Casimir bounds for V₈ as a cubane with a dangling site on each vertex

Sites 1, 3…8 are V⁴⁺ (s = 1/2); site 2 is V³⁺ (s = 1). H = Σ J Sᵢ·Sⱼ over 10 bonds (model values, cm⁻¹):
J = 200 on 1–5, 3–7, 4–8
J = 60 on 2–6
J = 40 on 1–2, 1–3, 1–4, 2–3, 2–4, 3–4
Bound E₀, the lowest of its 384 energies, by splitting H into solvable pieces.

Bounds are rounded outwards (lower ones down, upper ones up). Gaps, the slack and its shares come from the printed numbers.

If H is a sum of pieces, E₀ is at least the sum of their lowest eigenvalues. S(A) sums the spins on the sites A, so S(A)² = Σ s(s+1) + 2Σ Sᵢ·Sⱼ. Two such spins of sizes a and b, coupled to c (written a ⊗ b → c), have S(A)·S(B) = [c(c+1) − a(a+1) − b(b+1)]/2. Images are under the 6 symmetries generated by (3 4)(7 8) and (1 3)(5 7).

Minimizing each bond, E₀ ≥ −3×40×(1/2)×(1 + 1) − 3×40×(1/2)×(1/2 + 1) − 3×200×(1/2)×(1/2 + 1) − 60×(1/2)×(1 + 1) = −720. That would need S₁·S(2,3,4,5) = −1 − 3×0.75 = −3.25, below its minimum −1.75.

A star is a site with some of its neighbours. A linear program shares the couplings among stars:
  20 S₁·S(2,3,5) ≥ −20×(1/2)×(2 + 1) = −30; likewise S₁·S(2,4,5), S₃·S(1,2,7), S₃·S(2,4,7), S₄·S(1,2,8) and S₄·S(2,3,8)
  160 S₁·S₅ ≥ −160×(1/2)×(1/2 + 1) = −120; likewise S₃·S₇ and S₄·S₈
  60 S₂·S₆ ≥ −60×(1/2)×(1 + 1) = −60
Pairs in several pieces get their full J: 2×20 = 40 on 1–2, 1–3; 160 + 2×20 = 200 on 1–5 (and pairs equivalent by symmetry). So E₀ ≥ −6×30 − 3×120 − 60 = −600. No weights do better: ⟨Sᵢ·Sⱼ⟩ = −0.5 on 1–2, 2–3, 2–4; −0.25 on 1–3, 1–4, 3–4; −0.75 on 1–5, 3–7, 4–8; −1 on 2–6 obeys all such inequalities at this energy. But it makes S(1,2,3,4)² = 4.25 + 2×(−3×0.5 − 3×0.25) = −0.25, below its minimum 0.75.

Adding triangles and tetrahedra:
  20 S(1,2,3,4)² ≥ 20×(1/2)×(3/2) = 15
  200 S₁·S₅ ≥ −200×(1/2)×(1/2 + 1) = −150; likewise S₃·S₇ and S₄·S₈
  60 S₂·S₆ ≥ −60×(1/2)×(1 + 1) = −60
Subtract the squares' s(s+1) terms, 60×0.75 + 20×2 = 85. So E₀ ≥ 15 − 3×150 − 60 − 85 = −580. Bicliques such as S(1,2)·S(3,4) gain nothing.

S(A)², S(B)² and S(A)·S(B) commute, so mixed pieces are solvable too, bonded or not:
  25 S(1,3,4,6)·S(2,5,7,8) + (125/8) S(1,3,4,6)² + 10 S(2,5,7,8)² is least at 2 ⊗ 5/2 → 1/2: 25×(−7) + (125/8)×6 + 10×(35/4) = 25/4
  −(55/3) S(1,5,6)·S(3,4,7,8) + (95/6) S(1,5,6)² + (55/12) S(3,4,7,8)² is least at 1/2 ⊗ 1 → 3/2: −(55/3)×(1/2) + (95/6)×(3/4) + (55/12)×2 = 95/8 [3 images]
  10 S₁·S(2…6) + (5/4) S(2…6)² is least at 1/2 ⊗ 2 → 3/2: 10×(−3/2) + (5/4)×6 = −15/2 [3 images]
  −(45/2) S(2,6)·S(5,7,8) + (55/4) S(2,6)² + (15/4) S(5,7,8)² is least at 1/2 ⊗ 3/2 → 2: −(45/2)×(3/4) + (55/4)×(3/4) + (15/4)×(15/4) = 15/2
  −(165/4) S₆·S(1,3,4) + (55/8) S(1,3,4)² is least at 1/2 ⊗ 3/2 → 2: −(165/4)×(3/4) + (55/8)×(15/4) = −165/32
  115 S₁·S₅ ≥ −115×(1/2)×(1/2 + 1) = −345/4; likewise S₃·S₇ and S₄·S₈
Pairs in several pieces get their full J: 25 + 10 + 2×5/2 = 40 on 1–2; 125/4 + 55/4 + 2×10 + 55/6 + 5/2 − 2×55/3 = 40 on 1–3; 115 + 95/3 + 25 + 10 + 2×55/6 = 200 on 1–5; 95/3 + 125/4 + 10 + 2×5/2 − 2×55/3 − 165/4 = 0 on 1–6; 25 + 55/6 + 5/2 − 2×55/3 = 0 on 1–7; 20 + 5/2 − 45/2 = 0 on 2–5; 55/2 + 25 + 3×5/2 = 60 on 2–6; 95/3 + 25 + 5/2 − 2×55/3 − 45/2 = 0 on 5–6; 20 + 55/6 + 15/2 − 2×55/3 = 0 on 5–7 (and pairs equivalent by symmetry). Subtract the squares' s(s+1) terms, (2805/8)×(3/4) + (55/2)×2 = 10175/32. So E₀ ≥ 25/4 + 3×95/8 − 3×15/2 + 15/2 − 165/32 − 3×345/4 − 10175/32 = −555.

Any state's mean energy bounds E₀ from above. A collinear state with 3, 4, 5, 6 down frustrates 1–2, 3–4 and gives −3×50 − 30 − 2×20 − 2×10 + 10 + 20 = −210. In a coupled state Sᵢ acts as gᵢS(A) (projection theorem), with g = 1 at first. Joining A to B adds the energy K times the product S(A)·S(B), where K = Σ J gᵢgⱼ over the bonds between them:
  S₄ with S₈, 1/2 ⊗ 1/2 → 0: product (0 − 0.75 − 0.75)/2 = −0.75, K = 200, energy −150.
  S₁ with S₅, 1/2 ⊗ 1/2 → 0: product (0 − 0.75 − 0.75)/2 = −0.75, K = 200, energy −150.
  S₃ with S₇, 1/2 ⊗ 1/2 → 0: product (0 − 0.75 − 0.75)/2 = −0.75, K = 200, energy −150.
  S₂ with S₆, 1 ⊗ 1/2 → 1/2: product (0.75 − 2 − 0.75)/2 = −1, K = 60, energy −60.
So E₀ ≤ −3×150 − 60 = −510, with S = 1/2 carried by S(2,6).

method | certified E₀ | relative gap to −521.736
10 bonds | ≥ −720.00 | 38%
+ 44 stars | ≥ −600.00 | 15%
+ 5 triangles and tetrahedra | ≥ −580.00 | 11%
+ 3 bicliques | ≥ −580.00 | 11%
12 pieces as above | ≥ −555.00 | 6.4%
SDP, ⟨O†O⟩ ≥ 0 for O linear in the spins (9 moments, <0.1 s) | ≥ −608.49 | 17%
SDP, O quadratic (59 moments, <0.1 s) | ≥ −521.794 | 0.011%
collinear | ≤ −210.00 | 60%
coupled | ≤ −510.00 | 2.2%
diagonalization (blocks ≤ 34, <0.1 s) | −521.737 to −521.736 | 0

Uncertified ⟨Sᵢ·Sⱼ⟩, averaged over images, in the ground state (coupled state in brackets): −0.163 (0.000) on 1–2, −0.021 (0.000) on 1–3, −0.734 (−0.750) on 1–5, −0.988 (−1.000) on 2–6. The last split's slack, −521.736 + 555 = 33.264, divides among its pieces by how far their means in that state (from unrounded correlations) exceed their minima:
piece | mean | minimum | share with images
−41.25 S₆·S(1,3,4) + 6.875 S(1,3,4)² | 6.3 | −165/32 | 34%
10 S₁·S(2…6) + 1.25 S(2…6)² | −5.2 | −7.5 | 21%
−22.5 S(2,6)·S(5,7,8) + 13.75 S(2,6)² + 3.75 S(5,7,8)² | 13.3 | 7.5 | 17%
115 S₁·S₅ | −84.4 | −86.25 | 17%
−(55/3) S(1,5,6)·S(3,4,7,8) + (95/6) S(1,5,6)² + (55/12) S(3,4,7,8)² | 12.75 | 11.875 | 8%
25 S(1,3,4,6)·S(2,5,7,8) + 15.625 S(1,3,4,6)² + 10 S(2,5,7,8)² | 7.08 | 6.25 | 2%
Rounding makes the shares total 99%.

Diagonalization finds S = 1/2 for the ground state. It puts other total spins, led by 3/2, above −433.98, so at least 87.756 cm⁻¹ higher.